Weighted cluster bounds for the Emery model on the CuO₃ chain

Spin-½ holes move on an infinite one-dimensional lattice with sites A, B, C and D in each cell. A is copper, and the rest oxygen. Each cell's bonds, with the far end's cell offset in brackets, are of two types:
  α (Cu–O): A–B, B–A(1)
  β (Cu–O): A–C, A–D
Coordination numbers are 4 for A, 2 for B, and 1 for C and D.

  H = Σ_bonds [−t T_ij + V n_i n_j] + Σ_sites [U d_i + ε n_i],

with T_ij = Σ_σ (c†_iσ c_jσ + h.c.), n_i = n_i↑ + n_i↓ and d_i = n_i↑ n_i↓. Here t = 1 and V = 0.5; U = 6, ε = 0 on A; U = 3, ε = 2 on B, C and D. There are n = 1/3 holes per site, or 4/3 per cell, and e is the ground-state energy per site. How well do clusters of 2 to 8 sites bound e from below?

Bounds are rounded outwards (lower ones down, upper ones up), and levels are rounded down unless marked “about”. Unless stated otherwise, gaps and percentages come from the printed numbers.

Single bonds. Sharing each site's terms equally among its bonds writes H as a sum of two-site operators h.
  α, 2 per cell (1 = A, 2 = B): h = −T_12 + 0.5 n_1 n_2 + 1.5(d_1 + d_2) + n_2. Its covalent and two ionic singlets form [[1.5, −√2, −√2], [−√2, 1.5, 0], [−√2, 0, 3.5]]. With N = 0 to 4 holes the lowest levels are 0, 0.5 − 0.5√5 ≥ −0.6181, −0.2093, 4 − 0.5√5 ≥ 2.8819 and 7.
  β, 2 per cell (1 = A, 2 = C): h = −T_12 + 0.5 n_1 n_2 + 1.5 d_1 + 3 d_2 + 2 n_2. Its covalent and two ionic singlets form [[2.5, −√2, −√2], [−√2, 1.5, 0], [−√2, 0, 7]]. The levels are 0, 1 − √2 ≥ −0.4143, 0.3921, 6.25 − 0.25√65 ≥ 4.2344 and 10.5.
The minima add, so e ≥ [2 × (−0.6181) + 2 × (−0.4143)]/4 = −0.5162.

Upper bounds come from trial states. Uncorrelated sites, filled at random so as to minimize just the on-site terms, have energy 2/9. A Hartree–Fock state (local spins up to 0.28, a net spin of 0.08 per site) gives e ≤ −0.1954. Matrix-product states of bond dimension 16, 40 and 100 give e ≤ −0.2399, −0.2412 and −0.2415. A gap is the distance from a lower bound to −0.2415, relative to the energy 2/9 + 0.2415 ≈ 0.4637 gained over the uncorrelated sites.

Anderson's clusters. Averaging a ground state over the lattice's symmetries keeps its energy and gives equivalent terms equal means. The equivalent sites are C ~ D. So if a cluster operator h has the same total coefficient, for each type of term, as one cell of H − μ Σ n_i, then 4e − (4/3)μ = ⟨h⟩, which is at least the lowest level λ of h over all sectors of particle number and Sᶻ. Each bound has its own best μ, and a cluster's means refer to a mixture of the lowest states of h with the right density. The table gives the lower bound on e when each total is shared equally, and when the shares are optimized. Sites are named by position, so B1 is site B of cell 1.
row | sites | shape | bonds | largest sector | equal weights | optimized | gap | seconds
(a) | A0 B0 C0 | path | 1α 1β | 9 | −0.3894 | −0.3894 | 32% | <0.1
(b) | A0 B0 C0 D0 | star | 1α 2β | 36 | −0.3528 | −0.3528 | 24% | <0.1
(c) | A0 B0 C0 A1 | path | 2α 1β | 36 | −0.3940 | −0.3665 | 27% | 0.1
(d) | B0 A1 B1 C1 D1 | star | 2α 2β | 100 | −0.3106 | −0.3106 | 15% | <0.1
(e) | A0 B0 C0 D0 A1 C1 | tree | 2α 3β | 400 | −0.3155 | −0.3102 | 15% | 0.4
(f) | A0 B0 A1 B1 C1 D1 | tree | 3α 2β | 400 | −0.3275 | −0.2805 | 8.4% | 0.4
(g) | A0 B0 C0 D0 A1 C1 D1 | tree | 2α 4β | 1225 | −0.2930 | −0.2930 | 11% | 0.5
(h) | A0 B0 A1 B1 C1 D1 A2 | tree | 4α 2β | 1225 | −0.3303 | −0.2690 | 5.9% | 1
(i) | A0 B0 C0 D0 A1 B1 C1 D1 | tree | 3α 4β | 4900 | −0.2869 | −0.2681 | 5.7% | 5
(j) | A0 B0 C0 A1 B1 C1 D1 A2 | tree | 4α 3β | 4900 | −0.3117 | −0.2664 | 5.4% | 9
With equal weights (c), (e), (f), (h) and (j) each lose to some smaller cluster. Optimized, (f) with 6 sites beats every equal-weight row.

Number the sites as listed, from 1. Row (c) has bonds α 12 24, β 13. Its optimized weights, at μ = 0.72, round to
  h = −1.1 T_12 − 0.9 T_24 − 2 T_13 + 6.24 d_1 − 0.24 d_4 + 3 d_2 + 6 d_3 + 1.86 n_1 n_2 − 0.86 n_2 n_4 + n_1 n_3 + 1.28 n_2 + 2.56 n_3 − 1.27 n_1 + 0.55 n_4.
With 0, 1, 2, … holes the lowest levels are about 0.00, −2.425, −2.426, −2.426, −1.68, 1.56, 6.53, 16.51, 29.24. The proved minimum gives e ≥ [−2.4258 + 0.72 × 4/3]/4 ≥ −0.3665.

Row (e) has bonds α 12 25, β 13 14 56. Its optimized weights, at μ = 1.19, round to
  h = −T_12 − T_25 − 1.47(T_13 + T_14)/2 − 0.53 T_56 + 4.19 d_1 + 1.81 d_5 + 3 d_2 + 4.53(d_3 + d_4)/2 + 1.47 d_6 + 1.19 n_1 n_2 − 0.19 n_2 n_5 + 1.12(n_1 n_3 + n_1 n_4)/2 − 0.12 n_5 n_6 + 0.81 n_2 + 0.92(n_3 + n_4)/2 + 0.7 n_6 − 1.08 n_1 − 0.11 n_5.
The levels are about 0.00, −1.97, −2.827, −2.828, −2.56, −1.46, −0.08, 1.92, 4.54, 7.63, 11.20, 17.10, 25.48. The proved minimum gives e ≥ [−2.8276 + 1.19 × 4/3]/4 ≥ −0.3103. A separate certificate, not shown, has less rounded coefficients, and its own minimum over all particle numbers gives −0.3102.

Row (f) has bonds α 12 23 34, β 35 36. Its optimized weights, at μ = 0.91, round to
  h = −0.81 T_12 − 0.86 T_23 − 0.33 T_34 − 2(T_35 + T_36)/2 + 0.73 d_1 + 5.27 d_3 + 2.25 d_2 + 0.75 d_4 + 6(d_5 + d_6)/2 − 0.93 n_1 n_2 + 0.74 n_2 n_3 + 1.19 n_3 n_4 + (n_3 n_5 + n_3 n_6)/2 + 1.71 n_2 − 0.62 n_4 + 2.18(n_5 + n_6)/2 + 0.19 n_1 − 1.1 n_3.
The levels are about 0.00, −2.03, −2.335, −2.336, −2.13, −1.46, −0.52, 0.93, 3.07, 6.29, 10.47, 17.20, 27.72. The proved minimum gives e ≥ [−2.3361 + 0.91 × 4/3]/4 ≥ −0.2807. A separate certificate with less rounded coefficients gives −0.2805.

Row (i) has bonds α 12 25 56, β 13 14 57 58. In its certificate, at μ = 0.89, h is the sum over rows of the coefficient times the average of the operators.
operators | equal share | mean at equal shares (uncertified) | optimized coefficient, rounded
T_ij on α bonds, total −2:
  T_12 | 1/3 | 0.70 | −0.84
  T_25 | 1/3 | 0.82 | −0.91
  T_56 | 1/3 | 0.83 | −0.25
T_ij on β bonds, total −2:
  T_13, T_14 | 1/2 | 0.56 | −0.76
  T_57, T_58 | 1/2 | 0.67 | −1.24
d_i on A, total 6:
  d_1 | 1/2 | 0.02 | 1.77
  d_5 | 1/2 | 0.08 | 4.23
d_i on B, total 3:
  d_2 | 1/2 | 0.02 | 2.5
  d_6 | 1/2 | 0.01 | 0.5
d_i on C and D, total 6:
  d_3, d_4 | 1/2 | 0.0009 | 2.02
  d_7, d_8 | 1/2 | 0.003 | 3.98
n_i n_j on α bonds, total 1:
  n_1 n_2 | 1/3 | 0.16 | −0.4
  n_2 n_5 | 1/3 | 0.17 | 0.45
  n_5 n_6 | 1/3 | 0.11 | 0.95
n_i n_j on β bonds, total 1:
  n_1 n_3, n_1 n_4 | 1/2 | 0.03 | −0.21
  n_5 n_7, n_5 n_8 | 1/2 | 0.08 | 1.21
n_i on B, total 1.11:
  n_2 | 1/2 | 0.31 | 1.58
  n_6 | 1/2 | 0.24 | −0.47
n_i on C and D, total 2.22:
  n_3, n_4 | 1/2 | 0.12 | 1.26
  n_7, n_8 | 1/2 | 0.16 | 0.96
n_i on A, total −0.89:
  n_1 | 1/2 | 0.75 | 0.12
  n_5 | 1/2 | 0.81 | −1.01
The levels are about 0.00, −1.70, −2.262, −2.258, −2.11, −1.61, −0.98, −0.34, 0.61, 1.98, 3.52, 5.25, 7.58, 10.29, 13.52, 19.10, 27.88. The proved minimum gives e ≥ [−2.2620 + 0.89 × 4/3]/4 ≥ −0.2689. A separate certificate with less rounded coefficients gives −0.2681. Equal weights let ⟨T_56⟩ exceed ⟨T_12⟩ by 0.13, and the optimum brings both to about 0.74.

Reweighting (i) gains 0.0188, or 41% of its gap at equal weights. By the unrounded bounds of separate runs, reweighting only d_i gives 32% of that gain, only n_i n_j gives 24%, only n_i gives 15% and only T_ij gives 9%. Reweighting all but d_i gives 76%, all but n_i n_j gives 85%, all but n_i gives 64% and all but T_ij gives 70%.

The gap 0.0266 of (i) splits among the terms of H by the difference of their uncertified means:
term | coefficient per site | mean in the bound | in the best trial state | part of the gap
T_ij on α bonds | −0.5 | 0.7426 | 0.6547 | 0.0440
T_ij on β bonds | −0.5 | 0.6191 | 0.6444 | −0.0127
d_i on A | 1.5 | 0.0498 | 0.0503 | 0.0008
d_i on B | 0.75 | 0.0100 | 0.0080 | −0.0015
d_i on C and D | 1.5 | 0.0018 | 0.0022 | 0.0006
n_i n_j on α bonds | 0.25 | 0.1431 | 0.1383 | −0.0012
n_i n_j on β bonds | 0.25 | 0.0543 | 0.0602 | 0.0015
n_i on B | 0.5 | 0.2747 | 0.2462 | −0.0143
n_i on C and D | 1 | 0.1412 | 0.1506 | 0.0094

Result: −0.2664 ≤ e ≤ −0.2415, a gap of 5.4%. The lower bound comes from row (j), by a separate certificate that is not shown. The best mean-field energy found, −0.1954, is too high by 0.0461 to 0.0710.